Sharing the field among bonds: the XYZ model in a field on an infinite decorated chain of three sites per cell

Each site has a spin ½ with Pauli matrices X, Y, Z, and a string is a product of these. H is the sum of h over all shifts of the site numbers by multiples of 3. Enclose the ground-state energy per cell, e₀, for
  (a) h = 4X₁X₃ − Y₁Y₃ + 2Z₁Z₃ − 3X₁X₄ − Y₁Y₄ − Z₁Z₄ + 4X₁X₅ + Y₁Y₅ + Z₁Z₅ − 2X₂X₃ − Y₂Y₃ − Z₂Z₃ − 6Z₁ − 6Z₂ − 6Z₃
  (b) h = −4X₁X₃ − Z₁Z₃ − 4X₁X₄ − 2Y₁Y₄ − Z₁Z₄ + 2X₁X₅ + Y₁Y₅ − Z₁Z₅ + 4X₂X₃ − 2Y₂Y₃ + Z₂Z₃ − 8Z₁ − 6Z₂ − Z₃
  (c) h = 3X₁X₃ − 2Y₁Y₃ − 2X₁X₄ − Y₁Y₄ − 2X₁X₅ + Y₁Y₅ − 4X₂X₃ − 2Y₂Y₃ − Z₂Z₃ − 8Z₁ − 8Z₂ − 8Z₃

Bounds are rounded outwards (lower ones down, upper ones up). Percentages come from the rounded numbers as printed.

(a) Giving each term its own lowest eigenvalue, e₀ ≥ −40. On one bond, ZZ = q = ±1 is conserved, so YY = −qXX and the second Z is q times the first. That leaves two anticommuting strings, so xXX + yYY + zZZ with fields −b and −b′ has the lowest level qz − √((x − qy)² + (b + qb′)²), listed below for q = 1 and then −1. Each site's field may be divided among its bonds so as to raise the total. Split h, up to shifts, into the left sides of
  4X₁X₃ − Y₁Y₃ + 2Z₁Z₃ − 2Z₁ − 6Z₃ ≥ min(2 − √(5² + 8²), −2 − √(3² + 4²)) = 2 − √89
  −3X₁X₄ − Y₁Y₄ − Z₁Z₄ − Z₁ − (1/2)Z₄ ≥ min(−1 − √(2² + (3/2)²), 1 − √(4² + (1/2)²)) = −7/2
  4X₁X₅ + Y₁Y₅ + Z₁Z₅ − (5/2)Z₁ − (9/2)Z₅ ≥ min(1 − √(3² + 7²), −1 − √(5² + 2²)) = 1 − √58
  −2X₂X₃ − Y₂Y₃ − Z₂Z₃ − (3/2)Z₂ ≥ min(−1 − √(1² + (3/2)²), 1 − √(3² + (3/2)²)) = −1 − √13/2
So e₀ ≥ −3/2 − √13/2 − √58 − √89 ≥ −20.3526.

For an upper bound, take these blocks side by side (unnormalized, with Z = 1 on ↑), repeated every three sites:
  3|↑⟩ − 2|↓⟩ on site 1, with ⟨X₁⟩ = −12/13, ⟨Y₁⟩ = 0, ⟨Z₁⟩ = 5/13
  3|↑⟩ + |↓⟩ on site 2, with ⟨X₂⟩ = 3/5, ⟨Y₂⟩ = 0, ⟨Z₂⟩ = 4/5
  3|↑⟩ + |↓⟩ on site 3, with ⟨X₃⟩ = 3/5, ⟨Y₃⟩ = 0, ⟨Z₃⟩ = 4/5
A term's mean is the product of its parts' means in the blocks. This gives ⟨h⟩ = 4·(−12/13)·(3/5) + 2·(5/13)·(4/5) − 3·(−12/13)·(−12/13) − (5/13)·(5/13) + 4·(−12/13)·(3/5) + (5/13)·(4/5) − 2·(3/5)·(3/5) − (4/5)·(4/5) − 6·(5/13) − 6·(4/5) − 6·(4/5) ≤ −19.4795.

Hence −20.3526 ≤ e₀ ≤ −19.4795, a gap of 4.5% of the trial energy's depth below the spectrum's mean (at 0). A ring of 12 sites gives −19.576 (uncertified).

(b) Term by term, e₀ ≥ −38. Split h, up to shifts, into the left sides of
  −4X₁X₃ − Z₁Z₃ − (7/2)Z₁ − (1/2)Z₃ ≥ min(−1 − √(4² + 4²), 1 − √(4² + 3²)) = −1 − 4√2
  −4X₁X₄ − 2Y₁Y₄ − Z₁Z₄ − 2Z₁ − (3/2)Z₄ ≥ min(−1 − √(2² + (7/2)²), 1 − √(6² + (1/2)²)) = −1 − √65/2
  2X₁X₅ + Y₁Y₅ − Z₁Z₅ − Z₁ ≥ min(−1 − √(1² + 1²), 1 − √(3² + 1²)) = −1 − √2
  4X₂X₃ − 2Y₂Y₃ + Z₂Z₃ − 6Z₂ − (1/2)Z₃ ≥ min(1 − √(6² + (13/2)²), −1 − √(2² + (11/2)²)) = 1 − √313/2
So e₀ ≥ −2 − 5√2 − √65/2 − √313/2 ≥ −21.9481.

For an upper bound, take these blocks side by side, repeated every three sites:
  5|↑⟩ + 2|↓⟩ on site 1, with ⟨X₁⟩ = 20/29, ⟨Y₁⟩ = 0, ⟨Z₁⟩ = 21/29
  5|↑↑⟩ + 3|↑↓⟩ − |↓↑⟩ − 2|↓↓⟩ on sites 2 and 3, with ⟨X₂⟩ = −22/39, ⟨Y₂⟩ = 0, ⟨Z₂⟩ = 29/39, ⟨X₃⟩ = 34/39, ⟨Z₃⟩ = 1/3, ⟨X₂X₃⟩ = −2/3, ⟨Y₂Y₃⟩ = 14/39, ⟨Z₂Z₃⟩ = 19/39
This gives ⟨h⟩ = −4·(20/29)·(34/39) − (21/29)·(1/3) − 4·(20/29)·(20/29) − (21/29)·(21/29) + 2·(20/29)·(−22/39) − (21/29)·(29/39) + 4·(−2/3) − 2·(14/39) + 19/39 − 8·(21/29) − 6·(29/39) − 1/3 ≤ −19.8751.

Hence −21.9481 ≤ e₀ ≤ −19.8751, a gap of 10% of the trial energy's depth below the spectrum's mean (at 0). A ring of 12 sites gives −20.208.

(c) Term by term, e₀ ≥ −42. Split h, up to shifts, into the left sides of
  3X₁X₃ − 2Y₁Y₃ − (7/2)Z₁ − 7Z₃ ≥ min(−√(5² + (21/2)²), −√(1² + (7/2)²)) = −√541/2
  −2X₁X₄ − Y₁Y₄ − Z₁ − 2Z₄ ≥ min(−√(1² + 3²), −√(3² + 1²)) = −√10
  −2X₁X₅ + Y₁Y₅ − (3/2)Z₁ − 5Z₅ ≥ min(−√(3² + (13/2)²), −√(1² + (7/2)²)) = −√205/2
  −4X₂X₃ − 2Y₂Y₃ − Z₂Z₃ − 3Z₂ − Z₃ ≥ min(−1 − √(2² + 4²), 1 − √(6² + 2²)) = −1 − 2√5
So e₀ ≥ −1 − 2√5 − √10 − √205/2 − √541/2 ≥ −27.4231.

For an upper bound, take the state, repeated every three sites:
  7|↑↑↑⟩ − |↓↑↓⟩ on sites 1, 2 and 3, with ⟨X₁⟩ = ⟨Y₁⟩ = ⟨X₂⟩ = ⟨Y₂⟩ = ⟨X₂X₃⟩ = ⟨Y₂Y₃⟩ = 0, ⟨Z₁⟩ = ⟨Z₃⟩ = ⟨Z₂Z₃⟩ = 24/25, ⟨Z₂⟩ = 1, ⟨X₁X₃⟩ = −7/25, ⟨Y₁Y₃⟩ = 7/25
This gives ⟨h⟩ = 3·(−7/25) − 2·(7/25) − 24/25 − 8·(24/25) − 8 − 8·(24/25) = −25.72.

Hence −27.4231 ≤ e₀ ≤ −25.72, a gap of 6.6% of the trial energy's depth below the spectrum's mean (at 0). A ring of 12 sites gives −26.138.